Bounds along a uniform stretch of two electrons on charges 5/2 and 5/4

Two electrons move in the continuum around fixed point charges: X(1) and X(2) are a distance R apart. In atomic units Ĥ = h₁ + h₂ + 1/r₁₂ + 3.125/R, with h = −∇²/2 − (5/2)/r_X(1) − (5/4)/r_X(2), and the last term of Ĥ is the Coulomb energy among the centres. A third electron is also added, with its own h and repulsions. The point group is C∞v, of whose rotations about the z axis only multiples of 45° are used to sort the states. Enclose the lowest singlet, triplet, doublet and quartet at R = 0.6, 1.25 and 2.5, and the two-electron levels between those sizes.

Bounds are rounded outwards (lower ones down, upper ones up), with a²L rounded down and the tangents' coefficients up. Gaps come from the printed numbers.

Certified lower bounds on the lowest few levels of h are:

R | 1σ | 2σ | 1π | 3σ
0.6 | −5.159 | −1.988 | −1.660 | −1.493
1.25 | −4.167 | −2.168 | −1.489 | −1.297
2.5 | −3.630 | −1.811 | −1.242 | −1.119

The electrons' repulsion is positive, so filling those levels gives a lower bound, called bare. Bazley's bound restores part of the repulsion, by the Cauchy–Schwarz inequality 1/r₁₂ ≥ (Q r₁₂ Q)⁻¹ on a set Q of orbital pairs. Correlated Gaussians give the upper bound. If that lies below Bazley's bound ρ on the next level of the same symmetry (or a later one, if several are treated together), their residual, weighted by the inverse kinetic energy, gives a third lower bound (Temple and Lehmann). The lowest singlet has no node and so is totally symmetric, while for other spins the lower bounds are taken over every symmetry and Gaussians are tried in the likeliest. The leading configurations' weights are uncertified. These first tables omit the Coulomb energy among the centres, and give in brackets the gap to the upper bound as a share of the trial function's mean electron repulsion W.

R | lowest singlet found | W | bare | Bazley | ρ | best enclosure
0.6 | ¹Σ⁺ (1σ)² 97% | 1.475 | −10.318 | −8.796 (5.1%) | −6.213 | [−8.72147889, −8.72147549] (0.00023%)
1.25 | ¹Σ⁺ (1σ)² 95% | 1.233 | −8.334 | −7.016 (5.2%) | −5.471 | [−6.95193794, −6.95193272] (0.00042%)
2.5 | ¹Σ⁺ (1σ)² 94% | 1.240 | −7.260 | −5.965 (8.8%) | −4.973 | [−5.8560813, −5.8560571] (0.0020%)

R | lowest triplet found | W | bare | Bazley | ρ | best enclosure
0.6 | ³Σ⁺ 1σ 2σ 95% | 0.727 | −7.147 | −6.368 (1.2%) | −6.1 | [−6.359608, −6.359189] (0.058%)
1.25 | ³Σ⁺ 1σ 2σ 98% | 0.650 | −6.335 | −5.660 (1.1%) | −4.966 | [−5.6531225, −5.6530710] (0.0079%)
2.5 | ³Σ⁺ 1σ 2σ 97% | 0.421 | −5.441 | −5.003 (1.5%) | −4.293 | [−4.9968266, −4.9968084] (0.0043%)

R | lowest doublet found | W | bare | Bazley | ρ | best enclosure
0.6 | ²Σ⁺ | 2.517 | −12.306 | −9.313 (3.5%) | −9.245 | [−9.313, −9.224] (3.5%)
1.25 | ²Σ⁺ | 2.454 | −10.502 | −7.808 (3.5%) | −7.399 | [−7.7349, −7.7229] (0.49%)
2.5 | ²Σ⁺ | 2.044 | −9.071 | −6.919 (5.8%) | −6.323 | [−6.80207, −6.80041] (0.081%)

R | lowest quartet found | W | bare | Bazley | ρ | best enclosure
0.6 | ⁴Σ⁺ | 1.503 | −8.807 | −6.926 (0.88%) | −6.738 | [−6.926, −6.9127] (0.88%)
1.25 | ⁴Σ⁺ | 1.357 | −7.824 | −6.111 (0.81%) | −6.01 | [−6.111, −6.1000] (0.81%)
2.5 | ⁴Σ⁺ | 1.029 | −6.683 | −5.406 (1.2%) | −5.361 | [−5.406, −5.3933] (1.2%)

R | triplet − singlet with Bazley's bounds | with the best
0.6 | [2.35347549, 2.436811] | [2.36186749, 2.36228989]
1.25 | [1.29193272, 1.3629290] | [1.29881022, 1.29886694]
2.5 | [0.8530571, 0.9681916] | [0.8592305, 0.8592729]

Scaling lengths by R turns R²Ĥ into a kinetic energy plus R times a fixed potential, so for the total energy R²E is concave. At each size a, adding the centres' unrounded energy gives totals L ≤ E ≤ U. Chords of a²L bound R²E from below, and the trial function, of kinetic energy T, gives the tangent a²T + a(U − T)R from above. U is raised by 0.0001, which covers the rounding of T for R ≥ a/2.

a | singlet [L, U] | T | a²L | tangent | halfway to the next size
0.6 | [−3.5132, −3.5130] | 6.2161 | −1.2648 | 2.2378 − 5.8374R | E(0.925) ∈ [−4.9, −3.7]
1.25 | [−4.4520, −4.4518] | 4.8438 | −6.9563 | 7.5685 − 11.6195R | E(1.875) ∈ [−5.1, −4.0]
2.5 | [−4.6061, −4.6059] | 4.7918 | −28.7882 | 29.9488 − 23.4942R | —

a | triplet [L, U] | T | a²L | tangent | halfway to the next size
0.6 | [−1.1513, −1.1507] | 5.2618 | −0.4145 | 1.8943 − 3.8475R | E(0.925) ∈ [−3.2, −2.0]
1.25 | [−3.1532, −3.1529] | 4.7526 | −4.9269 | 7.4260 − 9.8818R | E(1.875) ∈ [−4.04, −3.19]
2.5 | [−3.7469, −3.7467] | 4.0551 | −23.4182 | 25.3444 − 19.5045R | —